Chiral Rabi model with a Stark term: bounds on ⟨a†a⟩

A doublet (σz = ±1, σ₊ = σ₋† = |↑⟩⟨↓|) couples to untruncated oscillators a and b. In units of a's quantum,
H = a†a + 2b†b + 0.1σz + 0.5σz a†a + 0.4(aσ₊ + a†σ₋) + 0.4(b†σ₊ + bσ₋).
Enclose ⟨a†a⟩ in the lowest of the states that H connects to |0,0,↓⟩ (no quanta in a, none in b).

Bounds are rounded outwards (lower ones down, upper ones up), and pivots are rounded down. Widths come from the printed numbers.

aσ₊ annihilates |0,0,↓⟩, and b†σ₊ and a†σ₋ alternately generate |0,0,↓⟩, |0,1,↑⟩, |1,1,↓⟩, |1,2,↑⟩, |2,2,↓⟩, …. In this chain d(n) = ⟨n|H|n⟩ and β(n) = ⟨n−1|H|n⟩², counting sites from 0.
|j,j,↓⟩: d(2j) = j + 2j − 0.1 − 0.5j = 2.5j − 0.1, β(2j) = 0.16j.
|j,j+1,↑⟩: d(2j+1) = j + 2(j+1) + 0.1 + 0.5j = 3.5j + 2.1, β(2j+1) = 0.16(j+1).
Thus d = −0.1, 2.1, 2.4, 5.6, 4.9, 9.1, 7.4, 12.6, … and β = 0, 0.16, 0.16, 0.32, 0.32, 0.48, 0.48, 0.64, ….

The lowest state is a trial state for H + εa†a, whose lowest level therefore obeys E(ε) ≤ E(0) + ε⟨a†a⟩. So E(0) is needed from above, and E(±ε) from below. The state ψ = (100, −18, 3) has Σψ² = 10333 and Σdψ² = −1000 + 680.4 + 21.6 = −298, and the links subtract 2(1800√0.16 + 54√0.16) ≥ 1483.2, so ⟨H⟩ ≤ (−298 − 1483.2)/10333 ≤ −0.1723. Its own value of a†a, (9)/10333 ≈ 8.71e-4, is no bound.

For ε = 0.05, d(2j) = 2.55j − 0.1 and d(2j+1) = 3.55j + 2.1. For any weight q > 0, a link can lower the energy by at most qψ(n)² + (β/q)ψ(n−1)², by a completed square. So H ≥ diag R, with R(n) = d(n) − q(n) − β(n+1)/q(n+1) and q(0) = 0. The weights q(2j) = 2j and q(2j+1) = 2(j+1) give
R(2j) = 2.55j − 0.1 − 2j − 0.08 = 0.55j − 0.18,
R(2j+1) = 3.55j + 2.1 − 2(j+1) − 0.08 = 1.55j + 0.02.
Beyond site 3, R(n) ≥ R(4) = 0.92 ≥ x = −0.1725, so there the pivots of H − x, eliminated inwards by p(n) = d(n) − x − β(n+1)/p(n+1), are at least q(n). From q(4) = 4, rounding down:
p(3): 5.8225 − 0.32/4 → 5.7425
p(2): 2.6225 − 0.32/5.7425 → 2.5667
p(1): 2.2725 − 0.16/2.5667 → 2.2101
p(0): 0.0725 − 0.16/2.2101 → 0.0001
All are positive, so E(0.05) ≥ −0.1725.

For ε = −0.05, d(2j) = 2.45j − 0.1 and d(2j+1) = 3.45j + 2.1. The same q gives R(2j) = 0.45j − 0.18 and R(2j+1) = 1.45j + 0.02. Beyond site 3, R(n) ≥ R(4) = 0.72 ≥ x = −0.1726, and from q(4) = 4:
p(3): 5.7226 − 0.32/4 → 5.6426
p(2): 2.5226 − 0.32/5.6426 → 2.4658
p(1): 2.2726 − 0.16/2.4658 → 2.2077
p(0): 0.0726 − 0.16/2.2077 → 0.0001
So E(−0.05) ≥ −0.1726.

Hence ⟨a†a⟩ ≥ (−0.1725 + 0.1723)/0.05 = −0.004 (which is trivial) and ⟨a†a⟩ ≤ (−0.1723 + 0.1726)/0.05 = 0.006. With more digits in the energies, and ⟨a†a⟩ ≈ 8.10e-4 as the scale:
last site kept | ε | lower | upper | width/⟨a†a⟩
1 | ±0.1 | −0.025 | 0.025 | 62
1 | ±0.01 | −0.25 | 0.25 | 617
1 | ±0.001 | −2.50 | 2.50 | 6173
3 | ±0.1 | 0.000771 | 0.000851 | 0.099
3 | ±0.01 | 0.00074 | 0.00088 | 0.17
3 | ±0.001 | 0.0001 | 0.0015 | 1.7
5 | ±0.1 | 0.000777 | 0.000845 | 0.084
5 | ±0.01 | 0.0008063 | 0.0008131 | 0.0084
5 | ±0.001 | 0.00080930 | 0.00081020 | 0.0011

The curvature −E″(0) ≈ 6.7e-4 adds about 6.7e-4|ε| to the width at small ε, while errors in the energies are divided by |ε|. From the row with last site 5 and ε = ±0.001, 0.00080930 ≤ ⟨a†a⟩ ≤ 0.00081020.